A four-state model of the quadrupole moment Θ_xx of H₂S⁺, bounded by hand

H₂S⁺ lies in the yz plane, with z pointing from S along the bisector of its two equal bonds. It has S–H = 1.37 Å and ∠HSH = 93°. Take the Coulomb Hamiltonian Ĥ of 7 electrons (10 more are frozen) in 6 orbitals: 4a₁² 2b₂² 5a₁² 2b₁¹ of Hartree–Fock (ROHF) in cc-pVDZ, and the 2 virtual combinations closest to the STO-3G space. A is the quadrupole moment Θ_xx, ½Σq(3x² − r²) over all charges q, about the centre of nuclear charge (in ea₀²).

Keep only the ROHF determinant Φ and the normalized parts 2b₂ 5a₁ → 3b₂ 6a₁ of ĤΦ, 2b₂ → 3b₂ of AΦ and 2b₂² → 3b₂² of ĤΦ. In that order, rounding defines a finite model. With rows separated by semicolons, the energy above Φ's, in 0.01 Eh, is
H = [0, 10, 0, 10; 10, 131, 1, −3; 0, 1, 69, 0; 10, −3, 0, 122],
and A = −1.284 + 0.1B, with
B = [0, 0, 18, 0; 0, 20, 8, 0; 18, 8, 7, 18; 0, 0, 18, 14].
Enclose ⟨B⟩ in the lowest eigenvector ψ of H, whose eigenvalue is E₀. Bounds are rounded outwards.

The bounds on s² and 2sΔ, and the second proof's energy U, are rounded up before they are used. Widths and the percentage come from the printed numbers.

Without its first row and column, H has Gershgorin discs that start at 131 − 1 − 3 = 127, 69 − 1 = 68 and 122 − 3 = 119. By interlacing, its second eigenvalue is at least β = 68. The discs of B give −37 ≤ B ≤ 51. A trial vector with mean energy U and variance σ² is within an angle of ψ whose sine s obeys s² ≤ σ²/(σ² + (β − U)²). If B has mean b and variance Δ² in it, splitting ψ along and across it gives b − 2sΔ − s²(b + 37) ≤ ⟨B⟩ ≤ b + 2sΔ + s²(51 − b).

Φ itself has U = b = 0, σ² = 10² + 10² = 200 and Δ² = 18² = 324. So s² ≤ 200/(200 + 68²) ≈ 0.0415, 2sΔ ≤ 7.34, and ⟨B⟩ lies in [−9, 10].

First-order perturbation theory gives (1, −10/131, 0/69, −10/122), and 20 times that rounds to v = (20, −2, 0, −2). Then v·v = 408, Hv = (−40, −56, −2, −38) and Bv = (0, −40, 308, −28), so U = −612/408 ≈ −1.5000, σ² = 6184/408 − U² ≈ 12.907, b = 136/408 ≈ 0.333 and Δ² = 97248/408 − b² ≈ 238.2. So s² ≤ 12.907/(12.907 + 69.5²) ≈ 0.00267, 2sΔ ≤ 1.60, and ⟨B⟩ lies in [−1.4, 2.1].

Correcting each entry but the first by its residual over H_ii − U gives (20, −2 + 59/132.5, 2/70.5, −2 + 41/123.5), and 5 times that rounds to v = (100, −8, 0, −8). Then v·v = 10128, Hv = (−160, −24, −8, 48) and Bv = (0, −160, 1592, −112), so U = −16192/10128 ≈ −1.598736, σ² = 28544/10128 − U² ≈ 0.26237, b = 2176/10128 ≈ 0.215 and Δ² = 2572608/10128 − b² ≈ 254.0. So s² ≤ 0.26237/(0.26237 + 69.599²) ≈ 5.42×10⁻⁵, 2sΔ ≤ 0.235, and ⟨B⟩ lies in [−0.03, 0.46].

A second proof needs no gap. If H + λB − L is positive, its mean in ψ gives λ⟨B⟩ ≥ L − E₀ ≥ L − U, with U = −1.5987 from the last v. Each L is just under the lowest eigenvalue of H + λB, found numerically, at the best of 12 round λ of each sign. For λ = 0.02 and L = −1.5973 that matrix is [1.5973, 10, 0.36, 10; 10, 132.9973, 1.16, −3; 0.36, 1.16, 70.7373, 0.36; 10, −3, 0.36, 123.8773]. Eliminating from the last row up, exactly but shown rounded, leaves [0.79005, 10.24218, 0.33094; 10.24218, 132.92465, 1.16872; 0.33094, 1.16872, 70.73625], then [0.7885, 10.23671; 10.23671, 132.90534], and finally 0.7885 − 10.23671²/132.90534 ≈ 4×10⁻⁵. All pivots are positive, so ⟨B⟩ ≥ (−1.5973 + 1.5987)/0.02 = 0.07.

For λ = −0.02 and L = −1.6072 that matrix is [1.6072, 10, −0.36, 10; 10, 132.2072, 0.84, −3; −0.36, 0.84, 70.4672, −0.36; 10, −3, −0.36, 123.3272]. Eliminating from the last row up, exactly but shown rounded, leaves [0.79635, 10.24326, −0.33081; 10.24326, 132.13422, 0.83124; −0.33081, 0.83124, 70.46615], then [0.7948, 10.24716; 10.24716, 132.12442], and finally 0.7948 − 10.24716²/132.12442 ≈ 6×10⁻⁵. All pivots are positive, so ⟨B⟩ ≤ (−1.6072 + 1.5987)/(−0.02) = 0.425.

The second proof's interval is 1.4 times narrower than the first proof's best. Together they put ⟨B⟩ in [0.07, 0.425], and this model's ⟨A⟩ in [−1.277, −1.2415] ea₀². Diagonalization (uncertified) gives E₀ = −1.6008, a second eigenvalue of 69.0 against β = 68, and ⟨B⟩ = 0.247, of whose size the width is 144%. With all ²B₁ states of these orbitals, ⟨A⟩ would be −1.18; the bounds cover neither the truncation nor the rounding.